O(8) quantum rotors on the square bilayer

Each site of the infinite square bilayer (one layer directly above the other) has a unit vector n with 8 components, whose squared angular momentum L² has levels l(l + 6). A site has 4 in-plane bonds and 1 interlayer bond.
H = ½ Σ L_i² − 4 Σ_in-plane n_i·n_j − 8 Σ_interlayer n_i·n_j.
Bound the ground-state energy per site, e.

Bounds are rounded outwards (lower ones down, upper ones up). Gaps come from the printed bounds.

Write the coupling as −12n·γn, where the matrix γ has 1/6 on in-plane bonds and 1/3 on interlayer bonds. Then −1 ≤ γ ≤ 1, and dropping L² gives e ≥ −12. Next give each bond the share |γ_ij| of its ends' kinetic energy. Its ground state is rotation invariant, and there it is |γ_ij| times the pendulum L² − 24 cos θ, with cos θ = n_i·n_j, which is tridiagonal on the zonal harmonics C_l, since cos θ C_l = ((l + 6)C_(l+1) + l C_(l−1))/(2l + 6). Its off-diagonal entries are negative, so putting any positive numbers in place of the C_l bounds it by the least ratio of a row's value to its C_l. Successive ratios C_l/C_(l−1) = 0.316, 0.241, 0.189, 0.154, 0.163, 1, 1, … give at least −7.584. The shares add up to ½ per site, so e ≥ −3.792.

Completing a square gives L_i² ≥ div F_i − F_i² for any tangent field F_i. For a matrix B = b(γ), let F_i be the part of (Bn)_i tangent to the sphere, and s = n_i·(Bn)_i. Then L_i² ≥ 7(B_ii − s) + s² − (Bn)_i², and s² − 7s ≥ −49/4. What is left of H is a quadratic form in unit vectors, which its extreme eigenvalue bounds, so
e ≥ (7/2) tr b − 49/8 − ½ max(b² + 24γ),
with the trace taken per site and the maximum over −1 ≤ γ ≤ 1. Closed walks, with steps u = 1/6 and v = 1/3, give tr γ² = 4u² + v² = 2/9, tr γ⁴ = 36u⁴ + 24u²v² + v⁴ = 37/324 and tr γ⁶ = 400u⁶ + 540u⁴v² + 60u²v⁴ + v⁶ = 56/729, while tr γ = tr γ³ = tr γ⁵ = 0.
b = 4.8 − 2.5γ has tr b = 4.8 and b² + 24γ = 23.04 + 6.25γ² ≤ 29.29, so e ≥ −3.970.
b = 5.04 − 2.64γ − 1.09γ² has tr b ≈ 4.79778 and b² + 24γ = 25.4016 − 2.6112γ − 4.0176γ² + 5.7552γ³ + 1.1881γ⁴ ≤ 25.724, so e ≥ −2.195.
b = 5 − 2.4γ − γ² − 0.6γ³ has tr b ≈ 4.77778 and b² + 24γ = 25 − 4.24γ² − 1.2γ³ + 3.88γ⁴ + 1.2γ⁵ + 0.36γ⁶ ≤ 25.001, so e ≥ −1.904.
The spherical model's b = √(24 − 24γ) has tr b ≥ 4.7213 by Gauss quadrature, so e ≥ −1.601, which is the spin-wave energy less 49/8.

From above, independent rotors with |ψ|² = exp(κ cos θ) have ⟨cos θ⟩ = m(κ) = I₄(κ)/I₃(κ) and energy (7/8)κm − 12m². At κ = 5.4, m = 0.5188 and e ≤ −0.778. Let |ψ|² be the distribution of the directions of Gaussian vectors, each component with covariance R = (24 + 0.16 − 24γ)^(−1/2), plus 0.016 in every entry. Their correlation ρ ≥ 0.21489 and 0.30178 across bonds gives ⟨n_i·n_j⟩ = (1225π/4096)ρ ₂F₁(½, ½; 5; ρ²) ≥ 0.20237 and 0.28485. The kinetic energy is ⅛ of the Fisher information under rotations, which forgetting the lengths can't raise. So it is at most 7(R_ii (R⁻¹)_ii − 1) ≤ 1.6022, and e ≤ 1.6022 − 8 × 0.20237 − 4 × 0.28485 ≤ −1.156.

The table collects the lower bounds, by the degree of b. Gaps to −1.156 are relative to the best trial state's |e|, 1.156.
method | e ≥ | gap | seconds
single bonds | −3.792 | 228% | –
degree 1 | −3.970 | 243% | 0.005
degree 2 | −2.195 | 90% | 0.008
degree 3 | −1.904 | 65% | 0.008
degree 5 | −1.698 | 47% | 0.02
degree 8 | −1.633 | 41% | 0.06
square root | −1.601 | 38% | 0.1
So −1.601 ≤ e ≤ −1.156. Second-order perturbation theory gives −(2 × 16 + 1/2 × 64)/56 ≈ −1.143, above a trial state. Spin waves give −12 + 7/2 × 4.721 ≈ 4.52, above a trial state.

With N components, the coupling scaled as N(N − 1), and the better lower bound's gap relative to the size of the upper bound:
N | factor | e ≥ (bonds) | e ≥ (square root) | e ≤ | state | gap
2 | 1/28 | −0.148 | −0.108 | −0.040 | product | 170%
3 | 3/28 | −0.428 | −0.241 | −0.104 | product | 132%
5 | 5/14 | −1.380 | −0.643 | −0.379 | Gaussian | 70%
9 | 9/7 | −4.87 | −2.02 | −1.51 | Gaussian | 34%
16 | 30/7 | −15.99 | −6.25 | −5.31 | Gaussian | 18%
32 | 124/7 | −65.63 | −24.69 | −22.76 | Gaussian | 8.5%